Second-order bounds on the quadrupole moment Θ_xx of nitrate

Nitrate, NO₃⁻, is trigonal planar, in the yz plane with one bond along z. It has N–O = 1.25 Å. Ĥ is the Coulomb Hamiltonian of 24 electrons (8 more are frozen) in 14 orbitals: 3a₁′² 2e′⁴ 4a₁′² 1a₂″² 3e′⁴ 4e′⁴ 1e″⁴ 1a₂′² of Hartree–Fock (RHF) in aug-cc-pVDZ, and the lowest 2 of the 4 virtual combinations closest to the STO-3G space. Its rounded integrals define a finite-basis problem, not the continuum one. Energies are in Eh, with totals counted from E(RHF) = −278.975 Eh. The Fock levels are 3a₁′ −1.409 (54% on O), 2e′ −1.151 (71% on O), 4a₁′ −0.643 (86% on O), 1a₂″ −0.517 (51% on N), 3e′ −0.516 (78% on O), 4e′ −0.296 (99% on O), 1e″ −0.243 (100% on O), 1a₂′ −0.227 (100% on O), 2a₂″ 0.399 (51% on O) and 5a₁′ 0.770 (60% on O). Percentages are uncertified weights of orbitals on sets of like atoms and, below, of vectors in excitations i → a of the RHF determinant (only the largest are listed).

ψ is the lowest of 861 ¹A₁ states (in C₂v), and A is the quadrupole moment Θ_xx, ½Σq(3x² − r²) over all charges q, about the centre of nuclear charge (in ea₀²). Operators are projected on these states. Enclose ⟨A⟩ in ψ with a width quadratic in the error of the trial states φ: the normalized Møller–Plesset wavefunctions through a given order. A sharp floor under the second level may be used. Bounds are rounded outwards. Widths are taken from the printed bounds; other table entries, intermediate steps and diagnostics use unrounded values.

As exceptions, shares of the width and ratios quoted in the text come from the printed numbers. The bound s on the sine of φ's angle to ψ is rounded up.

The one-electron matrix of A has the rounded eigenvalues −0.94, −0.15, 0.93 (×2), 1.71, 1.78 (×2), 2.17, 3.01 (×2), 3.33, 4.25 (×2), 4.52, and the nuclei and frozen electrons add −50.22. Filling the unrounded ones from either end with 12 pairs gives A₋ = −6.6 ≤ A ≤ A₊ = 13.2. The second ¹A₁ level (83% 1e″ → 2a₂″), rounded down, is β = 0.266. A verified Cholesky factorization of Ĥ − β plus a rank-one term proves that only ψ lies below it (this step needs the whole matrix, and is not timed below). Let E and a be the means in φ, r = (Ĥ − E)φ, σ = ‖r‖ and f = (A − a)φ. By Temple and Eckart, the sine of φ's angle to ψ is at most s = σ/√(σ² + (β − E)²).

For x ⊥ φ, subtracting [Ĥ, |x⟩⟨φ| − |φ⟩⟨x|] from A leaves ⟨A⟩ unchanged since ψ is an eigenstate (the hypervirial theorem). In φ, the mean becomes a′ = a − 2⟨r, x⟩ and the spread ρ = ‖f − Kx‖, where K is Ĥ − E projected off φ. Splitting ψ along and across φ then puts ⟨A⟩ between a′ ∓ 2sρ + s²(A∓ − a′ ∓ 2σ‖x‖), and solving Kx ≈ f removes the term linear in s.

Order 3 has E = −0.0697 and σ = 0.01538, so s = 0.01538/√(0.01538² + 0.3357²) ≈ 0.0458. It has a = 5.4227, ‖f‖ = 2.730 and ⟨r, f⟩ = 0.00571. On f, K has mean 1.0266 and root mean square 1.0802, so the best multiple is x = (1.0266/1.0802²) f = 0.880 f, with ρ = 2.730×√(1 − (1.0266/1.0802)²) ≈ 0.849. With x minimizing ρ among m vectors f, Kf, …:
m | ms | ρ | ‖x‖ | a′ | 2sρ | lower | upper
0 | – | 2.73 | 0 | 5.4227 | 0.250 | 5.14 | 5.69
1 | 2 | 0.849 | 2.40 | 5.4127 | 0.0777 | 5.30 | 5.51
2 | 7 | 0.400 | 2.85 | 5.4042 | 0.0366 | 5.34 | 5.46
4 | 12 | 0.143 | 3.08 | 5.3982 | 0.0131 | 5.359 | 5.428
8 | 18 | 0.00516 | 3.14 | 5.3976 | 0.000472 | 5.371 | 5.415
16 | 26 | 1.16×10⁻⁵ | 3.14 | 5.3977 | 1.06×10⁻⁶ | 5.372 | 5.415

At m = 8 the bounds are 5.3976 − 0.000472 − 0.00209×(12.00 + 0.097) and 5.3976 + 0.000472 + 0.00209×(7.80 + 0.097). The two terms in ρ are then 2.1% of the width, against 91% at m = 0. The last x is 64% 1a₂″ → 2a₂″ and 26% 4a₁′ → 5a₁′, and its largest contributions to a′ − a are −0.015 (1a₂″ → 2a₂″), −0.0029 (1e″² → 2a₂″²) and −0.0018 (4a₁′ 1a₂″² → 2a₂″² 5a₁′).

Diagonalization gives 5.39774, from which these errors are counted. Each row uses the first m within 15% of its best width, and the last column divides its width by 0.226, the distance from RHF's 5.624 to the uncertified true 5.398 (A₋ or A₊ marks a bound no better than that):
φ | dimension | σ | s | error of a | of the last a′ | width at m = 0 | m used | lower | upper | relative width
RHF | 1 | 0.346 | 0.794 | 0.23 | −0.068 | 20 | 2 | −5 | 13 | 80
order 1 | 94 | 0.113 | 0.325 | 0.20 | −0.011 | 5.9 | 4 | 3.9 | 6.5 | 12
order 2 | 861 | 0.0381 | 0.113 | 0.058 | −0.00076 | 1.6 | 8 | 5.23 | 5.51 | 1.2
order 3 | 861 | 0.0154 | 0.0458 | 0.025 | −7.1×10⁻⁵ | 0.55 | 8 | 5.371 | 5.415 | 0.19
order 4 | 861 | 0.00628 | 0.0187 | 0.0087 | −1.9×10⁻⁶ | 0.22 | 8 | 5.3933 | 5.4007 | 0.033
order 6 | 861 | 0.00108 | 0.00322 | 0.0011 | 1.4×10⁻⁷ | 0.036 | 16 | 5.39761 | 5.39782 | 0.00093

From order 1 to order 6, s falls 100-fold, the plain width 160-fold and the corrected one 12000-fold. The RHF value, 5.6243198, is first excluded by order 2, and order 6 proves that correlation in this space lowers ⟨A⟩ by 0.22649 to 0.22671 ea₀². ⟨A⟩ is positive, as order 1 is the first to prove. Of the uncertified shift, −0.226, changes of occupation (chiefly 1a₂″ −0.020, 4e′ −0.008, 1e″ −0.049, 2a₂″ +0.070 and 5a₁′ +0.027) supply −0.057. The other −0.169 is off-diagonal, A_pq times the density matrix, with its largest term from 1a₂″–2a₂″ (2×1.51×(−0.0610) ≈ −0.18).

Changing N–O from 1.25 Å, with new orbitals, order 6 gives:
N–O | RHF | range | s | m | ρ | a′ | lower | upper
1.10 Å | 5.58 | [−5.4, 11.4] | 0.00091 | 16 | 9.4×10⁻⁶ | 5.477998 | 5.477989 | 5.478004
1.50 Å | 5.65 | [−8.9, 16.3] | 0.024 | 8 | 0.014 | 5.053 | 5.044 | 5.060
1.70 Å | 6.11 | [−11.2, 18.2] | 0.072 | 8 | 0.040 | 5.21 | 5.11 | 5.28
2.00 Å | 6.88 | [−15.4, 21.6] | 0.039 | 16 | 0.0019 | 6.595 | 6.561 | 6.618

So ⟨A⟩ is lower at 1.50 Å than at any other value shown.